From DQG towards DQG+T1+T2, one inequality at a time: BeCl₂ with Cl1–Be–Cl2 at 90°, (8e, 6o)

The model geometry is linear, with these bond lengths in Å: each Be–Cl 1.81. From there the angle Cl1–Be–Cl2 is set to 90°. H is the Coulomb Hamiltonian of 8 electrons in the 6 natural orbitals of a ¹A₁ CASSCF/cc-pVDZ solution, with 15 inner orbitals (7 a₁, 1 a₂, 1 b₁, 6 b₂) kept full. This finite model is defined by its integrals in double precision, and its lower bounds say nothing about the continuum.

Orbitals (C2v labels; main atomic weights; outer means beyond the valence shells):
1 (b₁): π(Be–Cl); Cl 3p 94%
2 (b₂): nonbonding; Cl 3p 93%
3 (a₂): nonbonding π; Cl 3p 100%
4 (a₁): σ(Be–Cl); Cl 3p 87%
5 (b₁): partly outer
6 (a₁): outer

The determinant Φ with occupations |222200⟩ lies at −933.6879 hartree. E is H's lowest singlet eigenvalue, in millihartree (mEh) from there, and −E will be called the correlation energy. Starting from the DQG lower bound, how much does each short violated inequality of type T1 or T2 buy?

Energy bounds are rounded outwards (lower ones down, upper ones up). The gaps and percentages that follow come from the printed numbers.

⟨H⟩ is linear in the one- and two-electron density matrices (the moments), so its minimum under conditions that every state obeys is a lower bound, here certified in interval arithmetic. The minimizing moments are called the optimum. With annihilators a, occupations n = a†a and their total N, ⟨B†B⟩ ≥ 0 for any linear combination B of monomials aa (D), a†a† (Q) or a†a (G). For aaa (T1) or a†aa (T2), the three-electron terms cancel in ⟨B†B + BB†⟩ ≥ 0. The moments are spin-invariant, and obey the sum rules ⟨X(N − 8)⟩ = ⟨XS_z⟩ = 0 for X = 1 or a†a.

Full CI (33 ¹A₁ functions) gives a state Ψ with the leading weights |222200⟩ 0.990, |211211⟩ 0.0026, |122111⟩ 0.0023, |222002⟩ 0.0011, |220220⟩ 0.0011, |022220⟩ 0.00094 and occupations 1.996, 1.995, 1.995, 1.994, 0.011, 0.010. Ψ proves E ≤ −17.9565 and is numerically exact, so a lower bound's gap to that is its own slack. DQG gives E ≥ −19.050, a gap of 6.1% of the correlation energy, and DQG+T1+T2 gives E ≥ −17.9630 (0.036%, in 0.2 s). Each step below finds a few monomials that expose a violation in the last optimum, imposes the condition on all their combinations (a small block of its matrix), and minimizes again. Progress is given as a share of the way from DQG to DQG+T1+T2. Moments are uncertified, and those of the DQG optimum include the occupations 1.995, 1.994, 1.994, 1.994, 0.012, 0.011.

Step 1. The optimum violates T2 on orbitals 1 [π(Be–Cl)], 4 [σ(Be–Cl)], 5 [partly outer] and 6 [outer]. Take B₁ = a†₄↓a₅↑a₄↑ and B₂ = a†₁↓a₆↑a₄↑ (braces are anticommutators).
rounded mean of | Ψ | DQG
{B₁†, B₁} = n₄↑(1−n₄↓)n₅↑ + (1−n₄↑)n₄↓(1−n₅↑) = n₄↓ − n₄↑n₄↓ + n₄↑n₅↑ − n₄↓n₅↑ | 0.0010 | 0.0009
{B₂†, B₂} = (1−n₁↓)n₄↑n₆↑ + n₁↓(1−n₄↑)(1−n₆↑) | 0.0008 | 0.0000
{B₁†, B₂} = −[n₄↑ + (1−n₄↑)]a†₁↓a†₅↑a₆↑a₄↓ = −a†₁↓a†₅↑a₆↑a₄↓ | 0.0008 | 0.0012
In the last column B₂ has a mean square of about zero, which by Cauchy–Schwarz leaves no room for such a cross term. For B = B₁ − B₂, ⟨B†B + BB†⟩ = 0.0009 + 0.0000 − 2×0.0012 = −0.0015, against 0.0002 in Ψ. Then E ≥ −18.665, up by 0.385, and 35% of the way.

Step 2. The optimum violates T2 on orbitals 2 [nonbonding], 3 [nonbonding π], 5 [partly outer] and 6 [outer]. Take B₁ = a†₂↓a₅↑a₂↑ and B₂ = a†₃↓a₆↑a₂↑.
rounded mean of | Ψ | after step 1
{B₁†, B₁} = n₂↑(1−n₂↓)n₅↑ + (1−n₂↑)n₂↓(1−n₅↑) = n₂↓ − n₂↑n₂↓ + n₂↑n₅↑ − n₂↓n₅↑ | 0.00095 | 0.00045
{B₂†, B₂} = n₂↑(1−n₃↓)n₆↑ + (1−n₂↑)n₃↓(1−n₆↑) | 0.00055 | 0.00042
{B₁†, B₂} = −[n₂↑ + (1−n₂↑)]a†₃↓a†₅↑a₆↑a₂↓ = −a†₃↓a†₅↑a₆↑a₂↓ | −0.00068 | −0.00083
In the last column the cross term's size exceeds the Cauchy–Schwarz limit √(0.00045×0.00042) = 0.00043. For B = B₁ + B₂, ⟨B†B + BB†⟩ = 0.00045 + 0.00042 − 2×0.00083 = −0.00079, against 0.00014 in Ψ. Then E ≥ −18.580, up by 0.085, and 43% of the way.

Step 3. The optimum violates T2 on orbitals 2 [nonbonding], 3 [nonbonding π], 5 [partly outer] and 6 [outer]. Take B₁ = a†₃↓a₅↑a₂↑ and B₂ = a†₃↓a₆↑a₃↑.
rounded mean of | Ψ | after step 2
{B₁†, B₁} = n₂↑(1−n₃↓)n₅↑ + (1−n₂↑)n₃↓(1−n₅↑) = n₃↓ − n₂↑n₃↓ + n₂↑n₅↑ − n₃↓n₅↑ | 0.00199 | 0.00289
{B₂†, B₂} = n₃↑(1−n₃↓)n₆↑ + (1−n₃↑)n₃↓(1−n₆↑) | 0.00095 | 0.00049
{B₁†, B₂} = [(1−n₃↓) + n₃↓]a†₂↑a†₅↑a₆↑a₃↑ = a†₂↑a†₅↑a₆↑a₃↑ | 0.00135 | 0.00156
In the last column the cross term's size exceeds the Cauchy–Schwarz limit √(0.00289×0.00049) = 0.00119. For B = B₁ − 2B₂, ⟨B†B + BB†⟩ = 0.00289 + 4×0.00049 − 4×0.00156 = −0.00139, against 0.00039 in Ψ. Then E ≥ −18.542, up by 0.038, and 47% of the way.

Step 4. The optimum violates T2 on orbitals 3 [nonbonding π] and 5 [partly outer]. For B = a†₃↓a₅↑a₃↑, {B†, B} = n₃↑(1−n₃↓)n₅↑ + (1−n₃↑)n₃↓(1−n₅↑) = n₃↓ − n₃↑n₃↓ + n₃↑n₅↑ − n₃↓n₅↑ has the mean 0.00010 in Ψ, but −0.00017 in that optimum. Then E ≥ −18.529, up by 0.013, and 48% of the way.

Step 5. The optimum violates T2 on orbitals 1 [π(Be–Cl)], 4 [σ(Be–Cl)], 5 [partly outer] and 6 [outer]. Take B₁ = a†₁↓a₅↑a₄↑ and B₂ = a†₁↓a₆↑a₁↑.
rounded mean of | Ψ | after step 4
{B₁†, B₁} = (1−n₁↓)n₄↑n₅↑ + n₁↓(1−n₄↑)(1−n₅↑) = n₁↓ − n₁↓n₄↑ − n₁↓n₅↑ + n₄↑n₅↑ | 0.00210 | 0.00258
{B₂†, B₂} = n₁↑(1−n₁↓)n₆↑ + (1−n₁↑)n₁↓(1−n₆↑) | 0.00097 | 0.00082
{B₁†, B₂} = [(1−n₁↓) + n₁↓]a†₄↑a†₅↑a₆↑a₁↑ = a†₄↑a†₅↑a₆↑a₁↑ | −0.00141 | −0.00160
In the last column the cross term's size exceeds the Cauchy–Schwarz limit √(0.00258×0.00082) = 0.00145. For B = B₁ + 2B₂, ⟨B†B + BB†⟩ = 0.00258 + 4×0.00082 − 4×0.00160 = −0.00054, against 0.00034 in Ψ. Then E ≥ −18.518, up by 0.011, and 49% of the way.

Step 6. The optimum violates T2 on orbitals 2 [nonbonding], 3 [nonbonding π], 5 [partly outer] and 6 [outer]. Take B₁ = a†₃↓a₆↑a₃↑ and B₂ = a†₂↓a₅↑a₃↑.
rounded mean of | Ψ | after step 5
{B₁†, B₁} = n₃↑(1−n₃↓)n₆↑ + (1−n₃↑)n₃↓(1−n₆↑) = n₃↓ − n₃↑n₃↓ + n₃↑n₆↑ − n₃↓n₆↑ | 0.00095 | 0.00092
{B₂†, B₂} = (1−n₂↓)n₃↑n₅↑ + n₂↓(1−n₃↑)(1−n₅↑) | 0.00055 | 0.00042
{B₁†, B₂} = −[n₃↑ + (1−n₃↑)]a†₂↓a†₆↑a₅↑a₃↓ = −a†₂↓a†₆↑a₅↑a₃↓ | −0.00068 | −0.00078
In the last column the cross term's size exceeds the Cauchy–Schwarz limit √(0.00092×0.00042) = 0.00062. For B = B₁ + B₂, ⟨B†B + BB†⟩ = 0.00092 + 0.00042 − 2×0.00078 = −0.00022, against 0.00014 in Ψ. Then E ≥ −18.503, up by 0.015, and 50% of the way.

Step 7. The optimum violates T1 on orbitals 1 [π(Be–Cl)], 3 [nonbonding π], 5 [partly outer] and 6 [outer]. Take B₁ = a₃↓a₃↑a₁↑, B₂ = a₆↓a₆↑a₁↑ and B₃ = a₅↓a₅↑a₁↑.
rounded mean of | Ψ | after step 6
{B₁†, B₁} = n₁↑n₃↑n₃↓ + (1−n₁↑)(1−n₃↑)(1−n₃↓) = 1 − n₁↑ − n₃↑ − n₃↓ + n₁↑n₃↑ + n₁↑n₃↓ + n₃↑n₃↓ | 0.99388 | 0.99362
{B₂†, B₂} = n₁↑n₆↑n₆↓ + (1−n₁↑)(1−n₆↑)(1−n₆↓) | 0.00316 | 0.00316
{B₃†, B₃} = n₁↑n₅↑n₅↓ + (1−n₁↑)(1−n₅↑)(1−n₅↓) | 0.00232 | 0.00221
{B₁†, B₂} = [n₁↑ + (1−n₁↑)]a†₃↑a†₃↓a₆↓a₆↑ = a†₃↑a†₃↓a₆↓a₆↑ | −0.01315 | −0.01351
{B₁†, B₃} = [n₁↑ + (1−n₁↑)]a†₃↑a†₃↓a₅↓a₅↑ = a†₃↑a†₃↓a₅↓a₅↑ | −0.03291 | −0.03449
{B₂†, B₃} = [n₁↑ + (1−n₁↑)]a†₆↑a†₆↓a₅↓a₅↑ = a†₆↑a†₆↓a₅↓a₅↑ | 0.00223 | 0.00255
For B = B₁ − 16B₂ + 26B₃, the last column gives ⟨B†B + BB†⟩ = 0.99362 + 256×0.00316 + 676×0.00221 + 32×0.01351 − 52×0.03449 − 832×0.00255 = −0.18622, against 0.22528 in Ψ. Then E ≥ −18.497, up by 0.006, and 51% of the way.

Step 8. The optimum violates T2 on orbitals 4 [σ(Be–Cl)] and 6 [outer]. For B = a†₄↓a₆↑a₄↑, {B†, B} = n₄↑(1−n₄↓)n₆↑ + (1−n₄↑)n₄↓(1−n₆↑) = n₄↓ − n₄↑n₄↓ + n₄↑n₆↑ − n₄↓n₆↑ has the mean 0.00004 in Ψ, but −0.00006 in that optimum. Then E ≥ −18.493, up by 0.004, and 51% of the way.

Some later steps, taken in the same way:
step | type | the block's lowest eigenvalue | E ≥ | of the way | gap over −E
10 | T2 | −0.00013 | −18.466 | 54% | 2.8%
15 | T2 | −0.000067 | −18.409 | 59% | 2.5%
20 | T2 | −0.000037 | −18.378 | 62% | 2.3%
30 | T2 | −0.000044 | −18.331 | 66% | 2.1%
40 | T2 | −0.000033 | −18.309 | 68% | 2.0%

At step 10, withdrawing the block of step 1, 2, 3, 4, 5, 6, 7 or 8 would cost 0.157, 0.052, 0.011, under 0.001, 0.024, 0.017, under 0.001 or 0.013 mEh. After step 40, the whole matrices still have an eigenvalue of −0.00017 in T1 and −0.00045 in T2.